An electron in a layer with an electric field, a magnetic field and Robin walls: Temple and Lehmann bounds

In effective atomic units, H = −½ d²/dz² − 0.25z + ½(z − 1.5)² acts in the 1D continuum region 0 < z < 3, with ∂ψ/∂z = −0.25ψ at z = 0 and ∂ψ/∂z = 0 at z = 3. The electric force is 0.25, towards the right wall. A magnetic field B = 1 lies in the plane of the walls, and the momentum along them centres its parabola at z = 1.5. Enclose E, the second level.

Bounds, including intermediate ones, are rounded outwards (lower ones down, upper ones up). Gaps and percentages come from the printed numbers.

If E < ρ ≤ E₃, the third level, then (H − E)(H − ρ) ≥ 0. That gives Temple's E ≥ ⟨H⟩ − variance/(ρ − ⟨H⟩) whenever ⟨H⟩ < ρ. Since 1.125 − 1.75z + ½z² ≥ −0.407, and the third level without it is at least 2.109, E₃ ≥ 1.702. Rounding down, take ρ = 1.7.

Put z = 3x and write ψ = f(x). On 0 < x < 1,
  Hf = [−4f″ + (81 − 378x + 324x²)f]/72.
The measure is dx, and f needs f′(0) = −(3/4)f(0) and f′(1) = 0. The first four basis functions are
  f₁ = 8 − 6x + 3x²,  Hf₁ = 26/3 − (195/4)x + (567/8)x² − (171/4)x³ + (27/2)x⁴
  f₂ = 3x² − 2x³,  Hf₂ = −1/3 + (2/3)x + (27/8)x² − 18x³ + 24x⁴ − 9x⁵
  f₃ = 4x³ − 3x⁴,  Hf₃ = −(4/3)x + 2x² + (9/2)x³ − (195/8)x⁴ + (135/4)x⁵ − (27/2)x⁶
  f₄ = 5x⁴ − 4x⁵,  Hf₄ = −(10/3)x² + (40/9)x³ + (45/8)x⁴ − (123/4)x⁵ + (87/2)x⁶ − 18x⁷
i, j | ⟨fᵢ, fⱼ⟩ | ⟨fᵢ, Hfⱼ⟩ | ⟨Hfᵢ, Hfⱼ⟩
1, 1 | 184/5 | 409/280 | 3845/504
1, 2 | 27/10 | −139/240 | −883/13440
2, 2 | 13/35 | 17/840 | 7673/133056
1, 3 | 74/35 | −1447/3360 | 29641/147840
2, 3 | 9/28 | 29/840 | 187291/2661120
3, 3 | 2/7 | 503/9240 | 43091/432432
1, 4 | 73/42 | −3127/10080 | 311/880
2, 4 | 71/252 | 2371/55440 | 2981917/34594560
3, 4 | 23/90 | 733/11088 | 2175673/17297280
4, 4 | 23/99 | 6583/81081 | 1426429/8648640

The 2×2 secular equation ε² − 0.692132ε − 0.0479530 ≈ 0 has roots −0.063463 and 0.75560 (rounded up), so E ≤ 0.75560. Lehmann's vector, which maximizes the Temple bound, is near
  f = f₁ − 10f₂ = 8 − 6x − 27x² + 20x³,
  Hf = 12 − (665/12)x + (297/8)x² + (549/4)x³ − (453/2)x⁴ + 90x⁵,
with ⟨H⟩ = 4219/5584 ≈ 0.756 and variance 0.1667. Subtracting 0.1667/0.944 ≈ 0.177 gives E ≥ 0.579.
The 3×3 secular equation ε³ − 2.89370ε² + 1.34476ε + 0.164977 ≈ 0 has roots −0.10028, 0.72501 and 2.2690 (rounded up), so E ≤ 0.72501. Lehmann's vector is near
  f = f₁ − f₂ − 11f₃ = 8 − 6x − 42x³ + 33x⁴,
  Hf = 9 − (139/4)x + (91/2)x² − (297/4)x³ + (2061/8)x⁴ − (1449/4)x⁵ + (297/2)x⁶,
with ⟨H⟩ = 32693/45192 ≈ 0.723 and variance 0.1091. Subtracting 0.1091/0.977 ≈ 0.112 gives E ≥ 0.611.
The 4×4 secular equation ε⁴ − 8.02217ε³ + 16.0596ε² − 6.49106ε − 0.827768 ≈ 0 has roots −0.10099, 0.70248, 2.2614 and 5.1594 (rounded up), so E ≤ 0.70248. Lehmann's vector is near
  f = 2f₁ + 22f₂ − 89f₃ + 44f₄ = 16 − 12x + 72x² − 400x³ + 487x⁴ − 176x⁵,
  Hf = 10 + (215/6)x − (326/3)x² − (6178/9)x³ + (23775/8)x⁴ − (18219/4)x⁵ + (6231/2)x⁶ − 792x⁷,
with ⟨H⟩ ≈ 0.70391 and variance 0.006771. Subtracting 0.006771/0.9961 ≈ 0.00680 gives E ≥ 0.69711.

More polynomials close the gap, which is given relative to Δ = E₃ − E ≈ 1.49:
functions | Ritz upper | Temple with Ritz's vector | Lehmann lower | gap/Δ | seconds
2 | 0.76 | 0.57 | 0.58 | 0.12 | 0.003
3 | 0.73 | 0.61 | 0.61 | 0.081 | 0.004
4 | 0.7025 | 0.6955 | 0.6974 | 0.0034 | 0.005
5 | 0.7021 | 0.6990 | 0.6995 | 0.0017 | 0.006
7 | 0.701836 | 0.701769 | 0.701784 | 3.5e-5 | 0.01
9 | 0.70183431 | 0.70183396 | 0.70183406 | 1.7e-7 | 0.01
12 | 0.701834305357 | 0.701834305260 | 0.701834305297 | 4.0e-11 | 0.03

The lower bound that each floor gives, with four functions (the last is min Hψ/ψ for a polynomial with two nodes):
floor | ρ | Lehmann
potential's minimum | 1.702 | 0.69741
local energy | 2.19 | 0.70012
At ρ = 1.7, raising the lower bound from 0.6974 to 0.701834305297 closes 87% of the 4-function gap.

Local-energy bounds on the same level with ∂ψ/∂z = −σψ at z = 3:
σ | lower | upper
0 | 0.7018 | 0.7019
0.3 | 0.7739 | 0.7740
3 | 1.0535 | 1.0536
∞ (ψ = 0) | 1.2325 | 1.2326